The transverse-field Ising model on a 9-site fragment of the kagome lattice, at Γ = 4

With Pauli matrices on 9 sites, H = C − Γ Σ Xᵢ and C = Σ J ZᵢZⱼ over 11 bonds:
J = 2 on 2–3, 4–5, 8–9
J = 1 on 2–6, 3–4, 4–7
J = −1 on 1–5, 3–6, 5–7, 7–8, 7–9
Bound the lowest energy E₀.

Bounds are rounded outwards (lower ones down, upper ones up), and the values g(b) are rounded down before they are summed. Errors come from the printed bounds.

C is least, −12, in 4 configurations, such as {2,4,8} down, which frustrates 7–8. So −12 − 9×4 = −48 ≤ E₀ ≤ −36, the energy with every X = 1. Give each site half of its bonds' energy, of size at most ½Σ|J|. Xᵢ anticommutes with that, so E₀ ≥ −√(4² + 0.5²) − √(4² + 1²) − 3×√(4² + 1.5²) − 4×√(4² + 2²) ≥ −38.859.

No off-diagonal element is positive, so E₀ ≥ min Hψ/ψ over configurations, for any ψ > 0 (Barta). Take ψ = r^(C/2) with r = 0.882. If flipping site i raises C by 2bᵢ, then Hψ/ψ = Σ g(bᵢ) with g(b) = −b/2 − 4×0.882ᵇ, which is at least −4.421 at b = 4, −4.245 at 3, −4.112 at 2, −4.028 at 1, −4 at 0, −4.036 at −1, −4.142 at −2, −4.33 at −3, −4.61 at −4. The worst configuration at each value of C:
C | configurations | down spins of the worst | Hψ/ψ
−12 | 4 | {2,4,8} | 3g(4) + 2g(3) + 2g(2) + 2g(1) ≥ −38.033
−10 | 10 | {2,4} | 4g(4) + g(3) + g(2) + g(1) + 2g(−1) ≥ −38.141
−8 | 16 | {1,2,4} | 3g(4) + g(3) + 2g(2) + 3g(−1) ≥ −37.84
−6 | 40 | {1,3,5,6,7} | 3g(4) + g(3) + g(2) + g(1) + g(0) + 2g(−3) ≥ −38.308
−4 | 64 | {3,5,6,7} | 2g(4) + g(3) + 2g(2) + g(0) + g(−1) + 2g(−3) ≥ −38.007
−2 | 68 | {2,4,7} | g(4) + g(3) + 3g(2) + g(1) + 2g(−3) + g(−4) ≥ −38.3
0 | 88 | {1,2,4,7} | g(4) + g(3) + 2g(2) + g(0) + g(−1) + 2g(−3) + g(−4) ≥ −38.196
2 | 96 | {1,3,6,7} | g(4) + g(3) + g(2) + g(0) + g(−1) + g(−2) + 2g(−3) + g(−4) ≥ −38.226
4 | 60 | {1,2,7} | g(3) + 2g(2) + g(−1) + 2g(−2) + 2g(−3) + g(−4) ≥ −38.059
6 | 34 | {2,3,4,7} | g(2) + g(1) + 2g(0) + g(−1) + 2g(−3) + 2g(−4) ≥ −38.056
8 | 24 | {1…5,7} | g(1) + 2g(0) + g(−1) + g(−2) + 2g(−3) + 2g(−4) ≥ −38.086
10 | 8 | {2,3,4,5,7} | g(0) + 2g(−1) + 2g(−2) + 2g(−3) + 2g(−4) ≥ −38.236
So Barta's bound is E₀ ≥ −38.308.

The eigenvector certifies −37.30440 ≤ E₀ ≤ −37.30439. It has mean X ≈ 0.96, and weight ≈ 0.034 on the 4 minima of C. Optimized Barta and Rayleigh bounds, with sizes counted after symmetry, and errors from that upper end relative to the 1.30439 that it gains below −36:
  log ψ ∝ C (1 parameter): −38.303 (77%) and −37.293 (0.87%)
  a weight per bond (10 parameters): −37.772 (36%) and −37.2986 (0.44%)
  + ZᵢZⱼ at distance 2 (18 parameters, 0.1 s): −37.430 (9.6%) and −37.30415 (0.018%)
  + all ZᵢZⱼ (29 parameters, 0.2 s): −37.360 (4.3%) and −37.30434 (<0.01%)
  + any function of each bᵢ (34 parameters, 0.1 s): −37.319 (1.1%) and −37.30439 (<0.01%)
Minimizing ⟨H⟩ subject only to ⟨O†O⟩ ≥ 0 needs no enumeration. It gives −37.331 (2.0%; 95 moments) with O spanned by 1 and single Paulis, −37.331 (2.0%; 187 moments) with bond ZZ too and −37.30446 (<0.01%; 1006 moments, 0.6 s) with all bond strings.

The two simple lower bounds at other fields, each retuned, with wC shared out among the sites and the rest bounded by C's minimum:
Γ | w | anticommutation ≥ | r | Barta ≥ | E₀ ≤
0.25 | 0.25 | −13.23 | 0.47 | −12.44 | −12.17
1 | 1 | −16.89 | 0.682 | −15.58 | −14.45
3 | 1 | −30.69 | 0.85 | −30.03 | −28.76
10 | 1 | −91.20 | 0.9507 | −90.93 | −90.50